Frustration among twelve commuting Pauli strings on six qubits

Each site has a spin ½ with Pauli matrices X, Y, Z, and a string is a product of these. Using the relations among its commuting terms, find the lowest eigenvalue E₀ of
  (a) H = −3Z₁Z₂X₆ + 2Z₁Y₃X₅ − 4X₁Z₅Z₆ + 5Z₂Y₃X₄ − 3Y₂Z₄Z₆ − 3Z₃Z₄Z₅ − 2X₄X₅X₆ − 3Y₁Z₂Z₅Y₆ + 3Z₁Y₃X₄X₆ − 2Y₁Y₃Y₅Z₆ − 4X₁X₄Y₅Y₆ + 4Z₂X₃Y₄Z₅
  (b) H = 2Z₁Y₂Z₃ − X₁Z₂Z₆ − 3Z₁Z₅X₆ + Z₂Y₃Z₄ − Z₃X₄Z₅ + Y₁Y₂X₃X₅ − Y₁Z₂Z₅Y₆ − 2Y₁X₃Y₄Y₆ − 3Y₁Y₃Y₅X₆ − Z₁Z₄Y₅Y₆ + 2Z₂X₃Y₄Z₅ − Y₂Z₃Z₅X₆
  (c) H = 5X₁Z₂Z₃ − 3Z₁X₂Z₆ − 2Z₁X₃X₅ + 4X₂X₃Z₄ + 5Z₂X₄X₆ + 4Z₄X₅Z₆ + 2Y₁Z₂Y₃X₅ − 3Y₁Y₂Z₃Z₆ + 4Z₁X₂Z₄X₅ − 5Y₁X₂Z₅Y₆ + 3X₁Z₃X₄X₆ − 5X₁Z₄Y₅Y₆
  (d) H = 2X₁Z₂Z₆ − 2X₁X₃X₅ − 3Z₂X₃X₄ − 3Z₃Z₄Z₅ − 3Y₁X₂Y₃X₅ + 2X₁Z₂X₄X₅ − Z₁X₂Z₄Z₅ + 3Y₁Y₂Y₄Y₅ − X₁Y₂Z₄X₆ − Y₁Z₂Z₅X₆ − 3Y₁X₃Y₅Y₆ − 2Y₂Y₃Y₅X₆

(a) Give each string the sign that H favours: g₁ = Z₁Z₂X₆, g₂ = −Z₁Y₃X₅, g₃ = X₁Z₅Z₆, g₄ = −Z₂Y₃X₄, g₅ = Y₂Z₄Z₆, g₆ = Z₃Z₄Z₅, g₇ = X₄X₅X₆, g₈ = Y₁Z₂Z₅Y₆, g₉ = −Z₁Y₃X₄X₆, g₁₀ = Y₁Y₃Y₅Z₆, g₁₁ = X₁X₄Y₅Y₆, g₁₂ = −Z₂X₃Y₄Z₅. With the projectors uₖ = (1 − gₖ)/2,
  H = −38 + 6u₁ + 4u₂ + 8u₃ + 10u₄ + 6u₅ + 6u₆ + 4u₇ + 6u₈ + 6u₉ + 4u₁₀ + 8u₁₁ + 8u₁₂.

Where a product is −1, at least one factor is −1. Among the frustrated products are
  g₂g₃g₁₀ = (−Y₁Y₃Y₅Z₆)(Y₁Y₃Y₅Z₆) = −1, so u₂ + u₃ + u₁₀ ≥ 1
  g₃g₇g₁₁ = (−X₁X₄Y₅Y₆)(X₁X₄Y₅Y₆) = −1, so u₃ + u₇ + u₁₁ ≥ 1
With weights 4 and 4 they add up to 4u₂ + 8u₃ + 4u₇ + 4u₁₀ + 4u₁₁ ≥ 8. No coefficient exceeds H's, so E₀ ≥ −38 + 8 = −30.

The strings g₁, g₂, g₃, g₄, g₅ and g₆ are independent, so some state has g₁ = g₃ = g₄ = g₅ = g₆ = 1, g₂ = −1. In it
  g₇ = g₁g₂g₄ = −1
  g₈ = g₁g₃ = 1
  g₉ = g₁g₄ = 1
  g₁₀ = −g₂g₃ = 1
  g₁₁ = −g₁g₂g₃g₄ = 1
  g₁₂ = g₄g₆ = 1
It pays for g₂ and g₇, and has energy −38 + 4 + 4 = −30. The bounds meet, so E₀ = −30.

(b) Let g₁ = −Z₁Y₂Z₃, g₂ = X₁Z₂Z₆, g₃ = Z₁Z₅X₆, g₄ = −Z₂Y₃Z₄, g₅ = Z₃X₄Z₅, g₆ = −Y₁Y₂X₃X₅, g₇ = Y₁Z₂Z₅Y₆, g₈ = Y₁X₃Y₄Y₆, g₉ = Y₁Y₃Y₅X₆, g₁₀ = Z₁Z₄Y₅Y₆, g₁₁ = −Z₂X₃Y₄Z₅, g₁₂ = Y₂Z₃Z₅X₆. Then
  H = −19 + 4u₁ + 2u₂ + 6u₃ + 2u₄ + 2u₅ + 2u₆ + 2u₇ + 4u₈ + 6u₉ + 2u₁₀ + 4u₁₁ + 2u₁₂.

Among the frustrated products are
  g₁g₃g₁₂ = (−Y₂Z₃Z₅X₆)(Y₂Z₃Z₅X₆) = −1, so u₁ + u₃ + u₁₂ ≥ 1
  g₄g₅g₁₁ = (Z₂X₃Y₄Z₅)(−Z₂X₃Y₄Z₅) = −1, so u₄ + u₅ + u₁₁ ≥ 1
  g₇g₈g₁₁ = (Z₂X₃Y₄Z₅)(−Z₂X₃Y₄Z₅) = −1, so u₇ + u₈ + u₁₁ ≥ 1
  g₁g₃g₆g₉ = (−Y₂Z₃Z₅X₆)(−Y₁Y₂X₃X₅)(Y₁Y₃Y₅X₆) = (−Y₁Y₃Y₅X₆)(Y₁Y₃Y₅X₆) = −1, so u₁ + u₃ + u₆ + u₉ ≥ 1
With weights 2, 2, 2 and 2 they add up to 4u₁ + 4u₃ + 2u₄ + 2u₅ + 2u₆ + 2u₇ + 2u₈ + 2u₉ + 4u₁₁ + 2u₁₂ ≥ 8, so E₀ ≥ −19 + 8 = −11.

The strings g₁, g₂, g₃, g₄, g₅ and g₆ are independent, so some state has g₁ = g₂ = g₃ = g₄ = g₅ = 1, g₆ = −1. In it
  g₇ = g₂g₃ = 1
  g₈ = g₂g₃g₄g₅ = 1
  g₉ = −g₁g₃g₆ = 1
  g₁₀ = −g₁g₂g₃g₄g₆ = 1
  g₁₁ = −g₄g₅ = −1
  g₁₂ = −g₁g₃ = −1
It pays for g₆, g₁₁ and g₁₂, and has energy −19 + 2 + 4 + 2 = −11. The bounds meet, so E₀ = −11.

(c) Let g₁ = −X₁Z₂Z₃, g₂ = Z₁X₂Z₆, g₃ = Z₁X₃X₅, g₄ = −X₂X₃Z₄, g₅ = −Z₂X₄X₆, g₆ = −Z₄X₅Z₆, g₇ = −Y₁Z₂Y₃X₅, g₈ = Y₁Y₂Z₃Z₆, g₉ = −Z₁X₂Z₄X₅, g₁₀ = Y₁X₂Z₅Y₆, g₁₁ = −X₁Z₃X₄X₆, g₁₂ = X₁Z₄Y₅Y₆. Then
  H = −45 + 10u₁ + 6u₂ + 4u₃ + 8u₄ + 10u₅ + 8u₆ + 4u₇ + 6u₈ + 8u₉ + 10u₁₀ + 6u₁₁ + 10u₁₂.

Among the frustrated products are
  g₁g₂g₈ = (−Y₁Y₂Z₃Z₆)(Y₁Y₂Z₃Z₆) = −1, so u₁ + u₂ + u₈ ≥ 1
  g₁g₅g₁₁ = (X₁Z₃X₄X₆)(−X₁Z₃X₄X₆) = −1, so u₁ + u₅ + u₁₁ ≥ 1
  g₃g₅g₇g₁₁ = (−Z₁Z₂X₃X₄X₅X₆)(−Y₁Z₂Y₃X₅)(−X₁Z₃X₄X₆) = (X₁Z₃X₄X₆)(−X₁Z₃X₄X₆) = −1, so u₃ + u₅ + u₇ + u₁₁ ≥ 1
With weights 6, 4 and 2 they add up to 10u₁ + 6u₂ + 2u₃ + 6u₅ + 2u₇ + 6u₈ + 6u₁₁ ≥ 12, so E₀ ≥ −45 + 12 = −33.

The strings g₁, g₂, g₃, g₄, g₅ and g₁₀ are independent, so some state has g₁ = g₂ = g₃ = g₄ = g₅ = g₁₀ = 1. In it
  g₆ = g₂g₃g₄ = 1
  g₇ = g₁g₃ = 1
  g₈ = −g₁g₂ = −1
  g₉ = g₃g₄ = 1
  g₁₁ = −g₁g₅ = −1
  g₁₂ = g₃g₄g₁₀ = 1
It pays for g₈ and g₁₁, and has energy −45 + 6 + 6 = −33. The bounds meet, so E₀ = −33.

(d) Let g₁ = −X₁Z₂Z₆, g₂ = X₁X₃X₅, g₃ = Z₂X₃X₄, g₄ = Z₃Z₄Z₅, g₅ = Y₁X₂Y₃X₅, g₆ = −X₁Z₂X₄X₅, g₇ = Z₁X₂Z₄Z₅, g₈ = −Y₁Y₂Y₄Y₅, g₉ = X₁Y₂Z₄X₆, g₁₀ = Y₁Z₂Z₅X₆, g₁₁ = Y₁X₃Y₅Y₆, g₁₂ = Y₂Y₃Y₅X₆. Then
  H = −26 + 4u₁ + 4u₂ + 6u₃ + 6u₄ + 6u₅ + 4u₆ + 2u₇ + 6u₈ + 2u₉ + 2u₁₀ + 6u₁₁ + 4u₁₂.

Among the frustrated products are
  g₂g₃g₆ = (X₁Z₂X₄X₅)(−X₁Z₂X₄X₅) = −1, so u₂ + u₃ + u₆ ≥ 1
  g₅g₁₀g₁₂ = (−Y₂Y₃Y₅X₆)(Y₂Y₃Y₅X₆) = −1, so u₅ + u₁₀ + u₁₂ ≥ 1
  g₆g₇g₈ = (Y₁Y₂Y₄Y₅)(−Y₁Y₂Y₄Y₅) = −1, so u₆ + u₇ + u₈ ≥ 1
  g₂g₄g₉g₁₂ = (−X₁Y₃Z₄Y₅)(X₁Y₂Z₄X₆)(Y₂Y₃Y₅X₆) = (−Y₂Y₃Y₅X₆)(Y₂Y₃Y₅X₆) = −1, so u₂ + u₄ + u₉ + u₁₂ ≥ 1
  g₃g₄g₅g₈ = (−Z₂Y₃Y₄Z₅)(Y₁X₂Y₃X₅)(−Y₁Y₂Y₄Y₅) = (Y₁Y₂Y₄Y₅)(−Y₁Y₂Y₄Y₅) = −1, so u₃ + u₄ + u₅ + u₈ ≥ 1
With weights 2, 2, 2, 2 and 4 they add up to 4u₂ + 6u₃ + 6u₄ + 6u₅ + 4u₆ + 2u₇ + 6u₈ + 2u₉ + 2u₁₀ + 4u₁₂ ≥ 12, so E₀ ≥ −26 + 12 = −14.

The strings g₁, g₂, g₃, g₄, g₅ and g₉ are independent, so some state has g₁ = g₂ = g₃ = g₅ = g₉ = 1, g₄ = −1. In it
  g₆ = −g₂g₃ = −1
  g₇ = −g₂g₄g₅ = 1
  g₈ = −g₃g₄g₅ = 1
  g₁₀ = g₂g₄g₅g₉ = −1
  g₁₁ = −g₁g₄g₅g₉ = 1
  g₁₂ = −g₂g₄g₉ = 1
It pays for g₄, g₆ and g₁₀, and has energy −26 + 6 + 4 + 2 = −14. The bounds meet, so E₀ = −14.